Closed-form bounds for a 16-site piece of the square lattice in the Hubbard model

The sites, with one orbital each, lie on a square grid:

 1   2   3   4   5
 6   7       8   9  10
11  12  13  14      15  16

The 19 nearest-neighbour bonds are 1–2–3–4–5, 6–7, 8–9–10, 11–12–13–14, 15–16, 1–6, 2–7, 4–8, 5–9, 6–11, 7–12, 8–14 and 10–15. The Hamiltonian is H = −t Σ hᵢⱼ + U Σ nᵢ↑nᵢ↓, where hᵢⱼ = Σσ (c†ᵢσ cⱼσ + h.c.) hops along a bond. Here t = 1 and U = 3, so energies are in units of t.

We bracket E₀, the lowest energy of this finite lattice model with 16 electrons, from the bond graph and its spectrum. Working figures are rounded, while bounds come from interval arithmetic.

Bounds are rounded outwards (lower ones down, upper ones up), and working figures to the nearest. Gaps and percentages come from the printed bounds.

The graph is bipartite, with the nine sites 1, 3, 5, 7, 8, 10, 11, 13 and 16 on one sublattice and seven on the other, so by Lieb's theorem the ground state has spin 1. Its adjacency matrix A has two zero eigenvalues, and the others are ±x, where y = x² solves y⁷ − 19y⁶ + 136y⁵ − 464y⁴ + 797y³ − 667y² + 246y − 30 = 0. So x = 2.5922, 2.3344, 1.6447, 1.5299, 1, 0.7420 and 0.4848. Dropping the repulsion gives E₀ ≥ −2Σx ≥ −20.656.

Langer and Mattis's bound splits H − 12 by spin, into two copies of Tσ + 0.75Σsᵢ(nᵢσ − ½), where Tσ is one spin's hopping and sᵢ = 2nᵢ,−σ − 1 = ±1 is conserved. With s the diagonal matrix of those signs, each is at least −½tr√(A² + 0.5625 − 0.75(As + sA)). Changing sign on one sublattice reverses only the last term, so by concavity it can be dropped:
E₀ ≥ 12 − tr√(A² + 0.5625) ≈ 12 − 2(2.6985 + 2.4519 + 1.8076 + 1.7038 + 1.2500 + 1.0550 + 0.8930) − 2×0.75 = −13.2196, and the certified bound is E₀ ≥ −13.220.

Counting closed walks avoids the eigenvalues. From tr A² = 38, Jensen's inequality gives E₀ ≥ 12 − 16√(19/8 + 0.5625) ≥ −15.423. The graph has 19 bonds, 29 two-bond paths, 44 three-bond paths, seven three-armed stars, three 4-cycles, nine tailed 4-cycles and one 6-cycle, so tr A⁴ = 2×19 + 4×29 + 8×3 = 178 and tr A⁶ = 2×19 + 12×29 + 6×44 + 12×7 + 48×3 + 12×9 + 12×1 = 998. The Gauss rule with these moments of y = x² has nodes at the roots of 9y² − 59y + 40, 0.7679 and 5.7876, with weights 10.8775 and 5.1225. It can only overestimate √(y + 0.5625), whose fourth derivative is negative, so E₀ ≥ −13.455, which recovers 89% of the 2.203 that Jensen lost.

For upper bounds, let the two spins fill the negative levels of −A with opposite staggered potentials ±Δ. At Δ = 1, with ω = √(x² + Δ²), each eigenvalue ±x contributes −x²/ω to the hopping energy and Δ/ω to the total staggered moment.

x | eigenvalues | ω | x²/ω | Δ/ω
2.5922 | 2 | 2.7784 | 2.4185 | 0.3599
2.3344 | 2 | 2.5396 | 2.1458 | 0.3938
1.6447 | 2 | 1.9248 | 1.4054 | 0.5195
1.5299 | 2 | 1.8277 | 1.2806 | 0.5471
1.0000 | 2 | 1.4142 | 0.7071 | 0.7071
0.7420 | 2 | 1.2452 | 0.4421 | 0.8031
0.4848 | 2 | 1.1113 | 0.2115 | 0.8998
0.0000 | 2 | 1.0000 | 0.0000 | 1.0000

The hopping energy is −17.2220, and the moment per site is m = 0.65379. Each site's double occupancy is (1 − mᵢ²)/4, and uneven moments only lower the total, so this spin-density wave's repulsion is at most 12(1 − m²) ≈ 6.8707, and E₀ ≤ −10.351. A self-consistent unrestricted determinant reaches −10.393, with |n↑ − n↓| = 0.78 (16), 0.73 (5), 0.70 (1, 11), 0.68 (7), 0.64 (3, 10), 0.63 (13), 0.62 (6, 14), 0.60 (8, 15), 0.58 (9), 0.57 (4) and 0.56 (2, 12) on the sites in brackets.

A product of singlets puts the two-electron ground state on 2–7, 4–5, 6–11, 8–14, 9–10, 12–13 and 15–16 (1.5 − √6.25 = −1.0000 each), and leaves one electron on each of sites 1 and 3. The other 12 bonds average to zero, so E₀ ≤ −7.000.

With the unrestricted determinant, −13.220 ≤ E₀ ≤ −10.393, a gap of 27% of that state's binding energy from separate sites. The ground state is also a trial state at any other U′, with energy E₀ + (U′ − 3)D, where D = Σ⟨nᵢ↑nᵢ↓⟩. Langer and Mattis's bound is −20.656 at U′ = 0 and −6.848 at U′ = 9.5, so (−6.848 + 10.393)/6.5 ≤ D ≤ (−10.393 + 20.656)/3. The mean double occupancy D/16 therefore lies between 0.034 and 0.214.